The Neumann gap of a dodecomino

· · · · A
B C D E F
G · H I ·
J · K L ·

With ∂ψ/∂n = 0 on the boundary of these 12 unit squares, the continuum −∇² has λ₁ = 0. Bound λ₂. Where does the comparison with a graph lose?

Bounds are rounded outwards (lower ones down, upper ones up). Widths come from the printed bounds.

Let m be the mean of ψ on a square. Over adjacent pairs, Σ(m − m′)² ≤ ∫|∇ψ|², and the variance within the squares is at most ∫|∇ψ|²/π². Adding the variances between and within them gives 1/λ₂ ≤ 1/a + 1/π², where a is the gap of the squares' graph Laplacian.

Dropping EI and KL leaves a tree. Join every pair of squares by its path. By Cauchy–Schwarz, 12/a is at most the largest total length of the paths through one link.

link | smaller side | sizes | each side's summed distances to it | total length
CD | BCGJ | 4, 8 | 6, 14 | 4×8 + 8×6 + 4×14 = 136
DH | HIKL | 4, 8 | 4, 16 | 4×8 + 8×4 + 4×16 = 128
BC | BGJ | 3, 9 | 3, 22 | 3×9 + 9×3 + 3×22 = 120
DE | AEF | 3, 9 | 3, 18 | 3×9 + 9×3 + 3×18 = 108
BG | GJ | 2, 10 | 1, 31 | 2×10 + 10×1 + 2×31 = 92
EF | AF | 2, 10 | 1, 27 | 2×10 + 10×1 + 2×27 = 84
HI | IL | 2, 10 | 1, 25 | 2×10 + 10×1 + 2×25 = 80
GJ | J | 1, 11 | 0, 41 | 11 + 41 = 52
AF | A | 1, 11 | 0, 37 | 11 + 37 = 48
IL | L | 1, 11 | 0, 35 | 11 + 35 = 46
HK | K | 1, 11 | 0, 27 | 11 + 27 = 38

So a ≥ 3/34 and λ₂ ≥ 0.0874. The full Laplacian has the diagonal (1, 2, 2, 3, 3, 2, 2, 3, 3, 1, 2, 2). With 0.138 taken off it, the pivots are 0.862, 1.86, 1.32, 2.11, 2.39, 0.283, 0.991, 2.07, 0.621, −0.470, 1.36, 0.013. Only J's is negative, so a > 0.138 and λ₂ ≥ 0.136. From above, try a bilinear ψ with these corner values:

  ·   ·   ·   · −12 −11
 14  10   2  −5 −10 −11
 16  13   0  −6  −9 −11
 20  20  −7  −7  −8   ·
 22  22  −8  −8  −8   ·

Summed from A to L, ∫|∇ψ|² = (10 + 112 + 688 + 268 + 100 + 16 + 204 + 186 + 28 + 24 + 6 + 4)/6 = 823/3, ∫ψ² = (4360 + 6376 + 1744 + 316 + 2074 + 3790 + 10812 + 984 + 2038 + 15888 + 2028 + 2164)/36 = 26287/18 and ∫ψ = −1. Without its mean, ψ gives λ₂ ≤ 0.188. On triangles of diameter h, Crouzeix–Raviart elements with Liu's correction, and conforming linear ones, give these lower and upper bounds:

h | edges | lower | upper | width/upper | time
1 | 83 | 0.151 | 0.191 | 21% | 7 ms
1/2 | 310 | 0.161 | 0.177 | 9.0% | 10 ms
1/4 | 1196 | 0.1653 | 0.1714 | 3.6% | 30 ms
1/8 | 4696 | 0.1671 | 0.1695 | 1.4% | 0.2 s (also bounding λ₃ to λ₆)

Test each step on an accurate normalized trial state, of energy 0.1682 (uncertified). Its Σ(m − m′)² is 0.138, which is 82% of that energy. Its means carry 98.7% of the norm, and their Rayleigh quotient on the graph is 0.140, against a ≈ 0.139. The largest jumps in m are 0.22 at CD, 0.19 at BC, 0.12 at DE and 0.12 at BG.